Adding strictly correlated electrons to 5 sites of a honeycomb lattice

A finite lattice model has any number of electrons, at most one per site. Along two unit vectors at 60°, the sites are A (4,0), B (2,1), C (3,2), D (0,3), E (1,3):

       A
    B
       C
  D E

The gate-screened pair energy 200(1/r − 1/√(r² + 9)) is rounded to w = 137, 58, 45, 26, 20, 13 at squared distances r² = 1, 3, 4, 7, 9, 13. For 0 ≤ x ≤ 0.7 the mean occupations are ρ = A 0.3 + x, B 0.6, C 0.9, D x, E 0.3 + x. A plan is a mixture of configurations (lists of occupied sites) with these means, and V(x) is the least mean repulsion of any plan.

The pair energies are
   B  C  D   E
A 58 58 13  20
B    58 45  58
C       26  58
D          137

Lower bounds. For a potential u on the sites, let c be the least of repulsion minus summed u over the 32 configurations. Averaging over a plan gives V(x) ≥ c + Σ u_i ρ_i(x), a line of slope u_A + u_D + u_E. Each u below is optimal at the stated x, and a configuration that attains c is in brackets.
1. At x = 0, u = (78, 78, 116, 39, 78) has c = 97 − 233 = −136 (ACD) and Σuρ = 198 + 195x, so V ≥ 62 + 195x.
2. At x = 0.7, u = (149, 219, 200, 221, 273) has c = 531 − 1062 = −531 (ABCDE) and Σuρ = 438 + 643x, so V ≥ −93 + 643x.
3. Lines 1 and 2 cross at x ≈ 0.35, where u = (129, 167, 167, 84, 129) has c = 258 − 547 = −289 (ABCD) and Σuρ = 327.9 + 342x, so V ≥ 38.9 + 342x.
4. Lines 1 and 3 cross at x ≈ 0.16, where u = (84, 116, 116, 71, 110) has c = 136 − 310 = −174 (ABE) and Σuρ = 232.2 + 265x, so V ≥ 58.2 + 265x.
5. Lines 2 and 3 cross at x ≈ 0.44, where u = (129, 167, 167, 176, 221) has c = 258 − 639 = −381 (ABCD) and Σuρ = 355.5 + 526x, so V ≥ −25.5 + 526x.
6. Lines 1 and 4 cross at x ≈ 0.05, where u = (78, 110, 116, 71, 110) has c = 97 − 265 = −168 (ACD) and Σuρ = 226.8 + 259x, so V ≥ 58.8 + 259x.
7. Lines 3 and 4 cross at x ≈ 0.25, where u = (116, 154, 154, 71, 116) has c = 174 − 424 = −250 (ABC) and Σuρ = 300.6 + 303x, so V ≥ 50.6 + 303x.
8. Lines 2 and 5 cross at x ≈ 0.58, where u = (136, 193, 174, 195, 247) has c = 258 − 698 = −440 (ABCD) and Σuρ = 387.3 + 578x, so V ≥ −52.7 + 578x.
9. Lines 5 and 8 cross at x ≈ 0.52, where u = (136, 174, 174, 176, 228) has c = 258 − 660 = −402 (ABCD) and Σuρ = 370.2 + 540x, so V ≥ −31.8 + 540x.
10. Lines 2 and 8 cross at x = 0.62, where u = (136, 206, 187, 208, 260) has c = 258 − 737 = −479 (ABCD) and Σuρ = 410.7 + 604x, so V ≥ −68.3 + 604x.

Upper bounds. At both ends, and wherever the highest line changes, a plan attains it:
x = 0: 0.6 BC + 0.1 AC + 0.1 ACE + 0.1 AE + 0.1 CE costs 0.6·58 + 0.1·58 + 0.1·136 + 0.1·20 + 0.1·58 = 62.
Lines 1 and 6, x = 3.2/64 = 0.05: 0.6 BC + 0.2 ACE + 0.1 AE + 0.05 ACD + 0.05 CE costs 0.6·58 + 0.2·136 + 0.1·20 + 0.05·97 + 0.05·58 = 71.75.
Lines 6 and 4, x = 0.6/6 = 0.1: 0.5 BC + 0.3 ACE + 0.1 AE + 0.1 BCD costs 0.5·58 + 0.3·136 + 0.1·20 + 0.1·129 = 84.7.
Lines 4 and 7, x = 7.6/38 = 0.2: 0.4 ACE + 0.3 BC + 0.2 BCD + 0.1 ABE costs 0.4·136 + 0.3·58 + 0.2·129 + 0.1·136 = 111.2.
Lines 7 and 3, x = 11.7/39 = 0.3: 0.4 ACE + 0.3 BCD + 0.1 ABC + 0.1 ABE + 0.1 BCE costs 0.4·136 + 0.3·129 + 0.1·174 + 0.1·136 + 0.1·174 = 141.5.
Lines 3 and 5, x = 64.4/184 = 0.35: 0.4 ACE + 0.2 BCD + 0.15 ABCD + 0.15 BCE + 0.1 ABE costs 0.4·136 + 0.2·129 + 0.15·258 + 0.15·174 + 0.1·136 = 158.6.
Lines 5 and 9, x = 6.3/14 = 0.45: 0.25 ABCD + 0.25 BCE + 0.2 ACDE + 0.2 ACE + 0.1 ABE costs 0.25·258 + 0.25·174 + 0.2·312 + 0.2·136 + 0.1·136 = 211.2.
Lines 9 and 8, x = 20.9/38 = 0.55: 0.4 ACDE + 0.2 ABCE + 0.15 ABCD + 0.15 BCE + 0.1 ABE costs 0.4·312 + 0.2·310 + 0.15·258 + 0.15·174 + 0.1·136 = 265.2.
Lines 8 and 10, x = 15.6/26 = 0.6: 0.4 ACDE + 0.3 ABCE + 0.1 ABCD + 0.1 ABDE + 0.1 BCE costs 0.4·312 + 0.3·310 + 0.1·258 + 0.1·331 + 0.1·174 = 294.1.
Lines 10 and 2, x = 24.7/39 = 19/30: 0.4 ACDE + 11/30 ABCE + 0.1 ABDE + 1/15 ABCD + 1/15 BCDE costs 0.4·312 + (11/30)·310 + 0.1·331 + (1/15)·258 + (1/15)·382 = 9427/30.
x = 0.7: 0.4 ACDE + 0.3 ABCE + 0.2 ABCDE + 0.1 ABDE costs 0.4·312 + 0.3·310 + 0.2·531 + 0.1·331 = 357.1.
Mixing neighbouring plans attains it in between, so V is exact throughout. Its greatest sag below its end-to-end chord is 50.95, and relative to that the largest gap was 54% with 2 lines, 32% with 3 or 4, 5.5% with 5 to 7, 2.0% with 8 and 1.0% with 9.

At a kink two potentials are optimal, so their difference stops a combination of counts n from fluctuating:
x | slope | in every optimal plan
0.05 | 195 → 259 | n(BDE) = 1
0.1 | 259 → 265 | n(AB) = 1
0.2 | 265 → 303 | 19n(BC) + 16n(A) + 3n(E) = 38, and also n(ABC) = 2
0.3 | 303 → 342 | n(ABCDE) = 3
0.35 | 342 → 526 | n(DE) = 1
0.45 | 526 → 540 | n(ABCE) = 3
0.55 | 540 → 578 | n(BDE) = 2
0.6 | 578 → 604 | n(BCDE) = 3
19/30 | 604 → 643 | n(ABCDE) = 4
For any bias b between 342 and 526, V(x) − bx is least at x = 0.35. Of the slope's overall rise of 448, the kinks where the total number is sharp carry 39 at x = 0.3 (three electrons) and 39 at x = 19/30 (four electrons).